Two spin-½ fermions in a double well, in one dimension

Two spin-½ fermions (ħ = m = 1) move in the continuum on the whole line, in the potential v(x) = −2 exp(−(x + 1.5)²) − 2 exp(−(x − 1.5)²). They have the Gaussian repulsion w(r) = 4 exp(−4r²). E is the lowest singlet, and E′ the lowest triplet.

Bounds, including those on v, orbital energies and Onsager's cost, are rounded outwards (lower ones down, upper ones up). Tabulated gaps come from the printed numbers.

Cutting the line at ±7 with Neumann conditions can only lower E, and v ≥ −0.001 outside. With one or two particles out there, their repulsion dropped and the rest bounded as below, the energy is at least −1.260 − 0.001 = −1.261 or −2 × 0.001 = −0.002. So a lower bound for |x| < 7 holds on the whole line, up to −1.261.

Inside the cuts, orbitals 1 to 6 have energies of at least −1.260, −1.132, −0.153, 0.021, 0.083, 0.247. Dropping w gives E ≥ −2 × 1.260 = −2.520.

Onsager: w is positive definite, so the two particles with countercharges 0.3 and 0.3 at −1.5 and 1.5 have energy ≥ 0, self-terms included. In place of their repulsion, v gains 0.3w(|x + 1.5|) + 0.3w(|x − 1.5|), at a cost of ½(2 + 0.3² + 0.3²)w(0) + 0.09w(3) ≤ 4.361. The new levels inside the cuts give E ≥ −2 × 0.765 − 4.361 = −5.891, worse than dropping w.

A preliminary trial state gives E ≤ −2.39. Bazley's inequality w ≥ P[P(w + c)⁻¹P]⁻¹P − c holds for any projection P and shift c > 0. If P keeps the orbital products with energy under the cutoff −2.39 + c, all others stay at or above −2.39, and a finite matrix gives the bound. For the orbitals (1,1) alone, ⟨w⟩ ≈ 0.722 would become 1/0.7915 − 1 ≈ 0.263 at c = 1. The cutoff −1.39 keeps (1,1), (1,2), (1,3) and (2,2), where 1/(w + 1) ≈ [[0.791, 0, −0.021, −0.206], [0, 0.583, 0, 0], [−0.021, 0, 0.813, 0.042], [−0.206, 0, 0.042, 0.772]]. From unrounded entries and orbital energies, H becomes [[−2.161, 0, 0.017, 0.362], [0, −1.677, 0, 0], [0.017, 0, −1.178, −0.062], [0.362, 0, −0.062, −1.868]], which gives −2.407. The best trial state's main configurations in the first eight orbitals have these uncertified weights.
orbitals | energy | in that matrix's lowest state | in the best trial state (hard-wall orbitals)
(1,1) | −2 × 1.260 = −2.520 | 0.6847 | 0.6330
(2,2) | −2 × 1.132 = −2.264 | 0.3137 | 0.3603
(1,3) | −1.260 − 0.153 = −1.413 | 0.0016 | 0.0036
(3,3) | −2 × 0.153 = −0.306 | left out | 0.0008
(2,4) | −1.132 + 0.021 = −1.111 | left out | 0.0007
(2,6) | −1.132 + 0.247 = −0.885 | left out | 0.0004
(3,5) | −0.153 + 0.083 = −0.070 | left out | 0.0003
all others | – | under 0.0005 | 0.0009

Rayleigh–Ritz with walls at ±7 gives upper bounds, and gaps are relative to w's effect, 0.124.
c | cutoff | Neumann states | lower | upper | gap | time
1 | −1.39 | 4 | −2.407 | −2.385 | 18% | 30 ms
1.5 | −0.89 | 10 | −2.403 | −2.387 | 13% | 40 ms
3 | 0.61 | 31 | −2.3975 | −2.3922 | 4.3% | 40 ms
10 | 7.61 | 152 | −2.39562 | −2.39536 | 0.21% | 70 ms
30 | 27.61 | 477 | −2.3955506 | −2.3955466 | 0.0032% | 0.29 s
So −2.3955506 ≤ E ≤ −2.3955466. Even without w, the enclosures of the orbital energies would leave a gap of 1.5×10⁻⁶. The trial state has ⟨w⟩ ≈ 0.0197 and largest natural occupations 1.273, 0.723, 0.003, 0.001, with 1.00 and 1.00 particles nearest to x = −1.5 and 1.5.

The same method encloses the other state.
state | bound without w (inside the cuts) | main orbitals and weight | lower | upper | minus E
lowest triplet | −2.392 | (1,2), over 99% | −2.384631 | −2.384618 | [0.0109156, 0.0109326]

Other repulsions give:
w | E | E′ − E
0.4 exp(−4r²) | [−2.46725, −2.46724] | [0.07650, 0.07652]
exp(−4r²) | [−2.43323, −2.43322] | [0.04366, 0.04369]
2 exp(−4r²) | [−2.41156, −2.41154] | [0.02379, 0.02382]
6 exp(−4r²) | [−2.38822, −2.38820] | [0.00618, 0.00623]